Frustrating spins 1/2 on a singly bridged pair of tetrahedra

All 8 sites have spin s = 1/2. H = Σ J Sᵢ·Sⱼ over 13 bonds:
J = 1 on 1–2, 1–3, 2–4, 3–4, 4–5, 5–6, 5–7, 5–8
J = x on 1–4, 2–3, 6–7, 6–8, 7–8
As x rises from 0, bound the first point x* at which the ground state's total spin changes.

Bounds are rounded outwards (lower ones down, upper ones up), and the intercepts and slopes of the states' lines are rounded up. Percentages come from the printed bounds.

Write H = A + xB. For x ≤ 0, Lieb–Mattis applies to the sublattices {1,4,6,7,8} and {2,3,5}, of spins 5×1/2 = 5/2 and 3×1/2 = 3/2, so S = 1. Let E be the lowest energy with S = 1, and F that of the other 4 sectors. Certified diagonalization (<0.1 s) gives, at x = 0:
S | multiplets | energy ≥ | slope ⟨B⟩ ≤
0 | 14 | −2.851 | −0.260
1 | 28 | −3.336 | 1.243
2 | 20 | −2.456 | 1.226
3 | 7 | −0.662 | 1.179
4 | 1 | 1.999 | 1.251

Split B into solvable pieces, with S(…) summing spins:
  0.5 S(6,7,8)² ≥ 0.5×(1/2)×(3/2) = 0.375
  S₁·S₄ ≥ −(1/2)×(1/2 + 1) = −0.75
  S₂·S₃ ≥ −(1/2)×(1/2 + 1) = −0.75
Subtract the squares' s(s+1) terms, 1.5×0.75 = 1.125. So B ≥ 0.375 − 0.75 − 0.75 − 1.125 = −2.25. By Weyl, F ≥ −2.851 − 2.25x while E's state at x = 0 gives E ≤ −3.335 + 1.243x, so x* ≥ 0.484/3.493 ≥ 0.138.

E and F are concave, so they lie above their chords and below their states' lines ⟨A⟩ + x⟨B⟩. The spin holds while one of E's lines is under F's chords, and has changed once one of F's lines is under E's chords. A coarse scan first finds the spin changed at x = 0.5, so start there.
x = 0.5: E ≥ −2.715 with line −3.334 + 1.239x, and F ≥ −2.982 (S = 0) with line −2.849 − 0.264x.
  −3.334 + 1.239x minus F's chord is −0.483 at 0 and 0.2675 at 0.5, so x* ≥ 0.5×0.483/0.7505 ≥ 0.3217.
  −2.849 − 0.264x minus E's chord is 0.487 at 0 and −0.266 at 0.5, so x* ≤ 0.5×0.487/0.753 ≤ 0.3234.
x = 0.323: E ≥ −2.9342 with line −3.3347 + 1.2404x, and F ≥ −2.9353 (S = 0) with line −2.8503 − 0.2629x.
  −3.3347 + 1.2404x minus F's chord is −0.4837 at 0 and 0.0012492 at 0.323, so x* ≥ 0.323×0.4837/0.4849492 ≥ 0.3221.
  −2.8503 − 0.2629x minus E's chord is 0.4857 at 0 and −0.0010167 at 0.323, so x* ≤ 0.323×0.4857/0.4867167 ≤ 0.3224.

So 0.3221 ≤ x* ≤ 0.3224. The width is 0.093% of the lower end, and Weyl's bound reached 43% of that end. To first order in x, S = 0 would cross at (−2.851 + 3.336)/(1.243 + 0.26) ≈ 0.323. Classical spins start to cant near 0.333. Further diagonalization finds a ground state with S = 0 at x = 0.323, 0.5, 1, 1.5, 2, 3, 5 and 10.